Intermediate Hamiltonians for the attractive Hellmann potential

In the continuum in three dimensions, H = −½∇² + V(r) in atomic units, with V(r) = −(1 + e^(−r))/r. Bound the lowest level E with ℓ = 2 and with ℓ = 3, by splitting off a solvable Coulomb Hamiltonian H₀ and projecting the rest on N functions. Errors, in brackets, are relative to the binding energy.

Bounds are rounded outwards (lower ones down, upper ones up), and the Sturmians' κ and Z in the safe direction. Errors come from the printed numbers.

Write H = H₀ + W with W > 0. By Cauchy–Schwarz, W ≥ Σ|i⟩(B⁻¹)ᵢⱼ⟨j| for any N functions, where Bᵢⱼ = ⟨i|1/W|j⟩. Bazley takes H₀'s lowest eigenstates, so the levels are bounded below by those of an N×N matrix, but capped at the first level of H₀ that is left out. Ritz's upper bound uses ⟨i|W|j⟩ in place of B⁻¹. Integrals and eigenvalues are enclosed in interval arithmetic, and errors are measured from the middle of a validated node count's interval. The tables give that matrix's lowest eigenvalue, the cap, and the resulting bounds.

For ℓ = 2, −0.056054475 < E < −0.056054473, and the next level is between −0.0315121 and −0.0315120. The base potential −2/r leaves W = 1/r − e^(−r)/r. H₀'s levels begin −2/9, −1/8 and −0.08, and its first two reduced radial functions are r³e^(−2r/3) and (1 − r/6)r³e^(−r/2). In the first, ⟨1/W⟩ ≈ 5.31366, whose inverse 0.188194 replaces ⟨W⟩ = 25234/117649 ≈ 0.214485. For N = 2, with normalized functions, B ≈ [[5.31366, −1.65678], [−1.65678, 10.5224]] and B⁻¹ ≈ [[0.197910, 0.0311615], [0.0311615, 0.0999418]].
N | matrix's lowest | cap | lower | Ritz | lower, next level
1 | −0.03403 | −1/8 | −0.1250 (123%) | −0.0077 (86%) | −0.1250 (297%)
2 | −0.055849 | −0.08 | −0.0800 (43%) | −0.05541 (1.1%) | −0.0800 (154%)
3 | −0.0560977 | −1/18 | −0.056098 (0.078%) | −0.056002 (0.094%) | −0.0556 (76%)
4 | −0.0560977 | −2/49 | −0.056098 (0.078%) | −0.056002 (0.094%) | −0.0409 (30%)
6 | −0.0560977 | −2/81 | −0.056098 (0.078%) | −0.056005 (0.088%) | −0.031539 (0.086%)
The cap sets the lower bound on E at N = 1 and 2.

The deeper base −3/r, tuned for N = 6, has the levels −0.5, −9/32 and −0.18. In its lowest state, ⟨1/W⟩ ≈ 1.786013, whose inverse 0.559906 replaces ⟨W⟩ = 1394/2187 ≈ 0.637403. For N = 2, with normalized functions, B ≈ [[1.786013, −0.5482700], [−0.5482700, 3.511329]] and B⁻¹ ≈ [[0.588095, 0.0918271], [0.0918271, 0.299131]].
N | matrix's lowest | cap | lower | Ritz | lower, next level
1 | 0.0599 | −9/32 | −0.282 (403%) | 0.138 (346%) | −0.282 (795%)
2 | −0.04532 | −0.18 | −0.180 (221%) | −0.0398 (29%) | −0.180 (471%)
3 | −0.055584 | −1/8 | −0.1250 (123%) | −0.05519 (1.5%) | −0.1250 (297%)
4 | −0.05605786 | −9/98 | −0.0919 (64%) | −0.056042 (0.022%) | −0.0919 (192%)
6 | −0.05606021 | −1/18 | −0.0560603 (0.010%) | −0.0560477 (0.012%) | −0.0556 (76%)
The cap sets the lower bound on E at N = 1, 2, 3 and 4.

Bound Coulomb states are not complete, but the Sturmians Sₙ, which are r³ e^(−κr) times Laguerre polynomials orthonormal in the weight 1/r, are. With a base −Z/r, they make H₀ + ½κ² diagonal, with entries κ(n + 3) − Z for n = 0, 1, …. Projecting W on Sₙ/r then proves E ≥ −½κ² if that diagonal plus B⁻¹ is positive, and no omitted entry is negative. Any Z ≥ 2 keeps W positive, and Z is taken about as large as the omitted entries allow. The Ritz column uses its own κ, at which −½κ² is its result. For N = 1, κ = 0.5 and Z = 2 give the entries −0.5 and 0, and B⁻¹ ≈ 0.982953 lifts the first to 0.48. For N = 2, κ = 0.4 and Z = 2 give the entries −0.8, −0.4 and 0. Then B ≈ [[1.008372, 0.01167805], [0.01167805, 1.017980]], and the sum [[0.191829, −0.0113781], [−0.0113781, 0.582468]] has determinant 0.11.
N | κ | Z | lower | Sturmian Ritz | time
1 | 0.5 | 2 | −0.1250 (123%) | −0.056015 (0.070%) | 60 ms
2 | 0.4 | 2 | −0.0800 (43%) | −0.056031 (0.042%) | 0.2 s
3 | 0.334854 | 2 | −0.0560637 (0.016%) | −0.056039 (0.028%) | 0.3 s
4 | 0.334838 | 2.34 | −0.0560583 (0.0068%) | −0.0560455 (0.016%) | 0.5 s
6 | 0.3348288 | 3 | −0.05605517 (0.0012%) | −0.0560515 (0.0053%) | 0.9 s
From below, four Sturmians beat the best result with six bound states.

For ℓ = 3, −0.0312596796 < E < −0.0312596795, and the next level is between −0.02000753 and −0.02000752. With the base −2/r, H₀'s levels begin −1/8, −0.08 and −1/18, and its first two reduced radial functions are r⁴e^(−r/2) and (1 − r/10)r⁴e^(−2r/5). In the first, ⟨1/W⟩ ≈ 9.00895, whose inverse 0.111001 replaces ⟨W⟩ = 255/2048 ≈ 0.124512. For N = 2, with normalized functions, B ≈ [[9.008951, −2.651508], [−2.651508, 15.75506]] and B⁻¹ ≈ [[0.116785, 0.0196545], [0.0196545, 0.0667794]].
N | matrix's lowest | cap | lower | Ritz | lower, next level
1 | −0.01400 | −0.08 | −0.0800 (156%) | −0.0004 (99%) | −0.0800 (300%)
2 | −0.030531 | −1/18 | −0.0556 (78%) | −0.0299 (4.3%) | −0.0556 (178%)
3 | −0.031260065 | −2/49 | −0.0409 (31%) | −0.0312502 (0.030%) | −0.0409 (104%)
4 | −0.03126174 | −1/32 | −0.0312618 (0.0068%) | −0.0312568 (0.0092%) | −0.0313 (56%)
6 | −0.03126174 | −0.02 | −0.0312618 (0.0068%) | −0.0312568 (0.0092%) | −0.0200093 (0.0089%)
The cap sets the lower bound on E at N = 1, 2 and 3.

The deeper base −2.5/r, tuned for N = 6, has the levels −25/128, −1/8 and −25/288. In its lowest state, ⟨1/W⟩ ≈ 4.80912, whose inverse 0.207938 replaces ⟨W⟩ ≈ 0.232957. For N = 2, with normalized functions, B ≈ [[4.80912, −1.41146], [−1.41146, 8.40460]] and B⁻¹ ≈ [[0.218719, 0.0367314], [0.0367314, 0.125151]].
N | matrix's lowest | cap | lower | Ritz | lower, next level
1 | 0.01263 | −1/8 | −0.1250 (300%) | 0.0377 (221%) | −0.125 (525%)
2 | −0.02675 | −25/288 | −0.0869 (178%) | −0.0245 (22%) | −0.0869 (334%)
3 | −0.031042 | −25/392 | −0.0638 (104%) | −0.03087 (1.2%) | −0.0638 (219%)
4 | −0.031258743 | −25/512 | −0.0489 (56%) | −0.0312564 (0.010%) | −0.0489 (144%)
6 | −0.0312599401 | −1/32 | −0.03125995 (0.00087%) | −0.03125933 (0.0011%) | −0.0313 (56%)
The cap sets the lower bound on E at N = 1, 2, 3 and 4.

With Sturmians, the entries are κ(n + 4) − Z. For N = 1, κ = 0.4 and Z = 2 give the entries −0.4 and 0, and B⁻¹ ≈ 0.998431 lifts the first to 0.60. For N = 2, κ = 0.334 and Z = 2 give the entries −0.664, −0.33 and 0.004. Then B ≈ [[1.000679, 0.001158100], [0.001158100, 1.002087]], and the sum [[0.335323, −0.00115491], [−0.00115491, 0.667919]] has determinant 0.22.
N | κ | Z | lower | Sturmian Ritz | time
1 | 0.4 | 2 | −0.0800 (156%) | −0.03125952 (0.00051%) | 80 ms
2 | 0.334 | 2 | −0.0558 (79%) | −0.03125954 (0.00045%) | 0.2 s
3 | 0.286 | 2 | −0.0409 (31%) | −0.03125956 (0.00038%) | 0.3 s
4 | 0.25003896 | 2 | −0.031259741 (0.00020%) | −0.031259588 (0.00029%) | 0.5 s
From below, four Sturmians beat the best result with six bound states.